When does the finite-range well r²(1 − r⁴) first bind in four dimensions, ℓ = 0? Pointwise and averaged bounds

Take H = −∇² − g v(r) (ħ = 1, mass ½) in the continuum in four dimensions, with v(r) = r²(1 − r⁴) for r < 1 and v = 0 beyond. Bound states with ℓ = 0 appear at g = g₁, g₂, …. Write the radial function at zero energy as f, and bound g₁ by iterating from f₀ = 1 − 2r/3. Compare the start 1 − r⁴/3, and the case of ℓ = 1.

Bounds are rounded outwards (lower ones down, upper ones up), and Temple's parameter ρ is rounded down. Errors and gaps come from the printed numbers.

Let h = Gf be the bounded solution of −h″ − 3h′/r = v f on r ≤ 1 with h′(1) = −2h(1), which joins on to the radial function 1/r² outside. G has a positive kernel and eigenvalues 1/gⱼ, so g₁ lies between the extremes of f/Gf for any positive f (Collatz–Wielandt). Put fₙ₊₁ = Gfₙ.

v f₀ = r² − 2r³/3 − r⁶ + 2r⁷/3
f₁ = 71/2160 − r⁴/24 + 2r⁵/105 + r⁸/80 − 2r⁹/297
f₀/f₁ has an interior minimum just above 20.03 at r ≈ 0.76, and has its maximum 1/(71/2160) = 2160/71 ≈ 30.423 at r = 0. Then f₂ and f₃ are found in the same way, but not written out.

G is symmetric, so aᵢ₊ⱼ = ∫₀¹ r³ v fᵢ fⱼ dr depends only on i + j, and each aₖ/aₖ₊₁ is a Rayleigh quotient above g₁.
a₀ = 1/6 − 4/21 + 1/18 − 1/10 + 4/33 − 1/27 = 331/20790 ≈ 0.01592112
a₁ = 73/94050 ≈ 0.0007761829, a₀/a₁ = 31445/1533 ≈ 20.51207
a₂ ≈ 0.000037883269, a₁/a₂ ≈ 20.48880
a₃ ≈ 1.8491459×10⁻⁶, a₂/a₃ ≈ 20.48690
a₄ ≈ 9.0260785×10⁻⁸, a₃/a₄ ≈ 20.48670

Temple's inequality needs a number ρ ≤ g₂. Here Tr G = ∫₀¹ r v dr/2 = 1/16 = 0.0625, so g₁ ≤ a₁/a₂ ≤ 20.49 gives g₂ ≥ 1/(1/16 − 1/20.49) ≥ 73. With ρ = 73, g₁ ≥ (ρaₖ₊₁ − aₖ)/(ρaₖ₊₂ − aₖ₊₁) if the numerator is positive, and k = 0 gives about 0.04074023/0.001989296. The row for fₙ gives the extremes of fₙ₋₁/fₙ, and then Temple's lower and Rayleigh's upper bound from the unrounded moments up to a₂ₙ, each pair with its relative gap.

iterate | least ratio | greatest | gap/g₁ | Temple | Rayleigh | gap/g₁
f₁ | 20.03 | 30.5 | 51% | 20.4797 | 20.4889 | 0.045%
f₂ | 20.444 | 20.79 | 1.7% | 20.486626 | 20.486704 | 0.00038%
f₃ | 20.4792 | 20.513 | 0.16% | 20.48667652 | 20.48667766 | 5.6×10⁻⁶%

A validated node count gives 20.48667722 < g₁ < 20.48667724, and g₂ ≈ 158.6. Measured from the middle of that interval, the last step divided the least ratio's error by 5.7 and Rayleigh's by 62. Knowing g₂ ≥ 158 would raise Temple's bound at f₂ to 20.4866743, and cut its error from 0.00025% to 0.000014%.

Starting instead from f₀ = 1 − r⁴/3:
v f₀ = r² − 4r⁶/3 + r¹⁰/3
f₁ = 1/18 − r⁴/24 + r⁸/60 − r¹²/504
f₀/f₁ has its minimum 1/(1/18) = 18 at r = 0, and has its maximum (2/3)/(1/35) = 70/3 ≈ 23.333 at r = 1. Indeed f₀ − 18f₁ = r⁴(175 − 126r⁴ + 15r⁸)/420 ≥ 0.
v f₁ = r²/18 − 7r⁶/72 + 7r¹⁰/120 − 47r¹⁴/2520 + r¹⁸/504
f₂ = 223/80640 − r⁴/432 + 7r⁸/5760 − r¹²/2880 + 47r¹⁶/725760 − r²⁰/221760
f₁/f₂ has its minimum (1/18)/(223/80640) = 4480/223 ≈ 20.090 at r = 0, and has its maximum (1/35)/(43/31185) = 891/43 ≈ 20.721 at r = 1.
a₀ = 1/6 − 1/6 + 1/18 − 1/162 = 4/81 ≈ 0.04938272
a₁ = 1/108 − 5/432 + 7/1080 − 2/945 + 31/83160 − 1/39312 = 12/5005 ≈ 0.002397602, a₀/a₁ = 5005/243 ≈ 20.59671
a₂ = 253907/2170943775 ≈ 0.0001169570, a₁/a₂ = 5205060/253907 ≈ 20.49987
So a₁/a₂ gives g₁ ≤ 20.500, an error of 0.065% instead of 0.011%, and f₁/f₂ lies between 20.08 and 20.73, a gap of 3.2% instead of 1.7%.

For ℓ = 1, the radial function is r f, −h″ − 5h′/r = v f with h′(1) = −4h(1), and aᵢ₊ⱼ = ∫₀¹ r⁵ v fᵢ fⱼ dr. From f₀ = 1 − 4r/5:
v f₀ = r² − 4r³/5 − r⁶ + 4r⁷/5
f₁ = 97/7200 − r⁴/32 + 4r⁵/225 + r⁸/96 − 4r⁹/585
f₀/f₁ has an interior minimum just above 47.2 at r ≈ 0.66, and has its maximum 1/(97/7200) = 7200/97 ≈ 74.227 at r = 0.
v f₁ = 97r²/7200 − 161r⁶/3600 + 4r⁷/225 + r¹⁰/24 − 8r¹¹/325 − r¹⁴/96 + 4r¹⁵/585
f₂ = 129037/476596224 − 97r⁴/230400 + 161r⁸/345600 − 4r⁹/26325 − r¹²/4608 + 8r¹³/71825 + r¹⁶/30720 − 4r¹⁷/208845
f₁/f₂ has an interior minimum just above 49.11 at r ≈ 0.60, and has its maximum (67/18720)/(1697/23761920) = 255136/5091 ≈ 50.115 at r = 1.
a₀ = 1/8 − 8/45 + 8/125 − 1/12 + 8/65 − 8/175 = 4301/819000 ≈ 0.005251526
a₁ = 26671/252046080 ≈ 0.0001058180, a₀/a₁ = 231634656/4667425 ≈ 49.62793
a₂ ≈ 2.136758×10⁻⁶, a₁/a₂ ≈ 49.52267
a₃ ≈ 4.315871×10⁻⁸, a₂/a₃ ≈ 49.50931
a₄ ≈ 8.717664×10⁻¹⁰, a₃/a₄ ≈ 49.50720
Tr G = 1/32 = 0.03125 and g₁ ≤ a₁/a₂ ≤ 49.53 allow ρ = 90.4. Temple's quotient at f₂ is about (1.76479×10⁻⁶)/(3.56490×10⁻⁸), so the moments give 49.5046 ≤ g₁ ≤ 49.50720, while f₁/f₂ lies between 49.11 and 50.12. These gaps are 0.0053% and 2.0% of the node count's g₁ ≈ 49.507.